A correlation in the repulsive lattice gas on the bilayer kagome lattice with two types of bond

The infinite bilayer kagome lattice has sites A to F in each cell (x,y). With a bare letter meaning cell 0, the bonds of type 1 are the translates of A–C, A–C(−1,0), A–E, A–E(0,−1), B–D, B–D(−1,0), B–F, B–F(0,−1), C–E, C–E(1,−1), D–F and D–F(1,−1); those of type 2 are the translates of A–B, C–D and E–F. Each site holds n = 0 or 1 particles. The Boltzmann weight has a factor (3/4)^(nᵢnⱼ) for each bond of type 1, (1/4)^(nᵢnⱼ) for each bond of type 2 and (3/2)^nᵢ for each site. Bound ⟨nᵢnⱼ⟩ on sites C and E, averaged over the lattice's symmetries, in any periodic Gibbs state.

Bounds are rounded outwards (lower ones down, upper ones up), and the gaps between them come from the printed numbers.

Averaging over lattice symmetries keeps a state Gibbs. In a Gibbs state any finite set of free sites has Boltzmann probabilities given its boundary (the Dobrushin–Lanford–Ruelle equations), but the boundary's distribution is unknown. So any quantity's average lies between its least and greatest conditional mean, and terms that average to zero by symmetry may be added to it first. The tables give these conditional means, with one boundary state for each distinct row of means, and in each ⟨X⟩ is the wanted average.

Let site 0 = A be free, with the boundary 1 = C, 2 = C(−1,0), 3 = E, 4 = E(0,−1), 5 = B. Take X = (n₀n₁ + n₀n₂ + n₀n₃ + n₀n₄)/4, Y = (n₁ + n₂ + n₃ + n₄)/4, V = n₅ and W = n₀. By symmetry ⟨Y⟩ = ⟨V⟩ and ⟨W⟩ = ⟨Y⟩.
boundary | odds 0:1 | X | Y | V | W | X − (1/37)(Y − V) + (1/14)(W − Y) | X − (2/15)(Y − V) + (1/11)(W − Y)
00000 | 2:3 | 0 | 0 | 0 | 3/5 | 0.043 | 0.055
00001 | 8:3 | 0 | 0 | 1 | 3/11 | 0.047 | 0.158
00010 | 8:9 | 9/68 | 1/4 | 0 | 9/17 | 0.146 | 0.124
00011 | 32:9 | 9/164 | 1/4 | 1 | 9/41 | 0.073 | 0.152
00110 | 32:27 | 27/118 | 1/2 | 0 | 27/59 | 0.212 | 1541/9735
00111 | 128:27 | 27/310 | 1/2 | 1 | 27/155 | 0.077 | 0.124
01110 | 128:81 | 243/836 | 3/4 | 0 | 81/209 | 0.245 | 0.158
01111 | 512:81 | 0.102 | 3/4 | 1 | 81/593 | 0.065 | 0.080
11110 | 512:243 | 243/755 | 1 | 0 | 243/755 | 0.246 | 0.127
11111 | 2048:243 | 243/2291 | 1 | 1 | 243/2291 | 677/16037 | 0.025
X − (1/37)(Y − V) + (1/14)(W − Y) is least at 11111, so ⟨X⟩ ≥ 677/16037. X − (2/15)(Y − V) + (1/11)(W − Y) is greatest at 00110, so ⟨X⟩ ≤ 1541/9735.

Let sites 0 = A and 1 = B be free, with the boundary 2 = C, 3 = C(−1,0), 4 = E, 5 = E(0,−1), 6 = D, 7 = D(−1,0), 8 = F, 9 = F(0,−1). Take X = (n₀n₂ + n₀n₃ + n₀n₄ + n₀n₅ + n₁n₆ + n₁n₇ + n₁n₈ + n₁n₉)/8, Y = (n₀ + n₁)/2, V = (n₂ + n₃ + n₄ + n₅ + n₆ + n₇ + n₈ + n₉)/8 and W = (n₂n₄ + n₃n₅ + n₆n₈ + n₇n₉)/4. By symmetry ⟨Y⟩ = ⟨V⟩ and ⟨X⟩ = ⟨W⟩.
boundary | X | Y | V | W | X + (11/38)(Y − V) − (8/65)(X − W) | X + (6/23)(Y − V)
00000000 | 0 | 33/73 | 0 | 0 | 0.131 | 0.118
00000001 | 99/2072 | 3/7 | 1/8 | 0 | 0.130 | 0.127
00000011 | 0.079 | 381/937 | 1/4 | 0 | 0.115 | 0.120
00000101 | 0.0792 | 381/937 | 1/4 | 1/4 | 0.146 | 0.120
00000111 | 0.097 | 0.387 | 3/8 | 1/4 | 0.119 | 0.100
00001111 | 0.1035 | 129/349 | 1/2 | 1/2 | 0.11456 | 0.069
00010001 | 0.10104 | 369/913 | 1/4 | 0 | 0.133 | 0.1413
00010011 | 0.137 | 0.381 | 3/8 | 0 | 0.122 | 0.139
00010101 | 0.137 | 0.381 | 3/8 | 1/4 | 0.153 | 0.139
00010111 | 153/962 | 9/25 | 1/2 | 1/4 | 0.130 | 0.123
00011111 | 0.1688 | 0.3415 | 5/8 | 1/2 | 0.127 | 0.095
00110011 | 0.178 | 0.357 | 1/2 | 0 | 0.115 | 0.141
00110101 | 0.1783 | 0.3566 | 1/2 | 1/4 | 0.146 | 0.141
00110111 | 0.204 | 0.334 | 5/8 | 1/4 | 0.125 | 0.128
00111111 | 0.2164 | 0.3140 | 3/4 | 1/2 | 0.125 | 0.103
01010101 | 0.178 | 0.357 | 1/2 | 1/2 | 0.176 | 0.141
01010111 | 0.204 | 0.334 | 5/8 | 1/2 | 0.156 | 0.128
01011111 | 0.2164 | 0.3140 | 3/4 | 3/4 | 0.156 | 0.103
01110111 | 0.2324 | 0.3098 | 3/4 | 1/2 | 0.138 | 0.118
01111111 | 0.2476 | 0.2881 | 7/8 | 3/4 | 0.140 | 0.094
11111111 | 0.2647 | 0.2647 | 1 | 1 | 0.142 | 0.073
X + (11/38)(Y − V) − (8/65)(X − W) is least at 00001111, so ⟨X⟩ ≥ 0.1145. X + (6/23)(Y − V) is greatest at 00010001, so ⟨X⟩ ≤ 0.1413.

Using every such identity gives a linear program for the boundary states' probabilities. Each row below adds one set of free sites, which replaces any that it contains. Gaps are relative to |⟨nᵢnⱼ⟩|, which is 0.129 at the last row's midpoint.
region added | unknowns | ⟨nᵢnⱼ⟩ ≥ | ⟨nᵢnⱼ⟩ ≤ | gap | time
each single site | 14 | 0.101 | 0.159 | 45% | 0.01 s
C(−1,0), A | 72 | 0.124 | 0.137 | 10% | 0.03 s
A, B | 118 | 0.124 | 0.137 | 10% | 0.05 s
E(0,−1), C(−1,0), A | 150 | 0.125 | 0.137 | 9.3% | 0.05 s
A, C, A(1,0) | 422 | 0.1263 | 0.1333 | 5.4% | 0.3 s
E(0,−1), C(−1,0), A, B | 800 | 0.1283 | 0.1305 | 1.7% | 1 s
E(0,−1), C(−1,0), D(−1,0), A, B | 1,328 | 0.1284 | 0.1305 | 1.6% | 8 s
C(0,−1), E(0,−1), A(1,−1), E(1,−1), A, C | 1,742 | 0.1286 | 0.1298 | 0.93% | 14 s

In row 4, the range is [0.021, 0.260] from one region and its own symmetries alone, [0.121, 0.168] with identities between single sites and [0.124, 0.137] with those between pairs. The largest shifts, in total variation, that each neighbour alone can cause in a site's distribution sum to as much as 4×72/1003 + 18/55 ≈ 0.614, so Dobrushin's criterion proves the Gibbs state unique. With the weight (3/4)^(nᵢnⱼ) changed to w^(nᵢnⱼ), row 4 gives [0.052, 0.065] at w = 2/5, [0.090, 0.103] at w = 3/5, [0.148, 0.158] at w = 5/6 and [0.172, 0.179] at w = 10/11.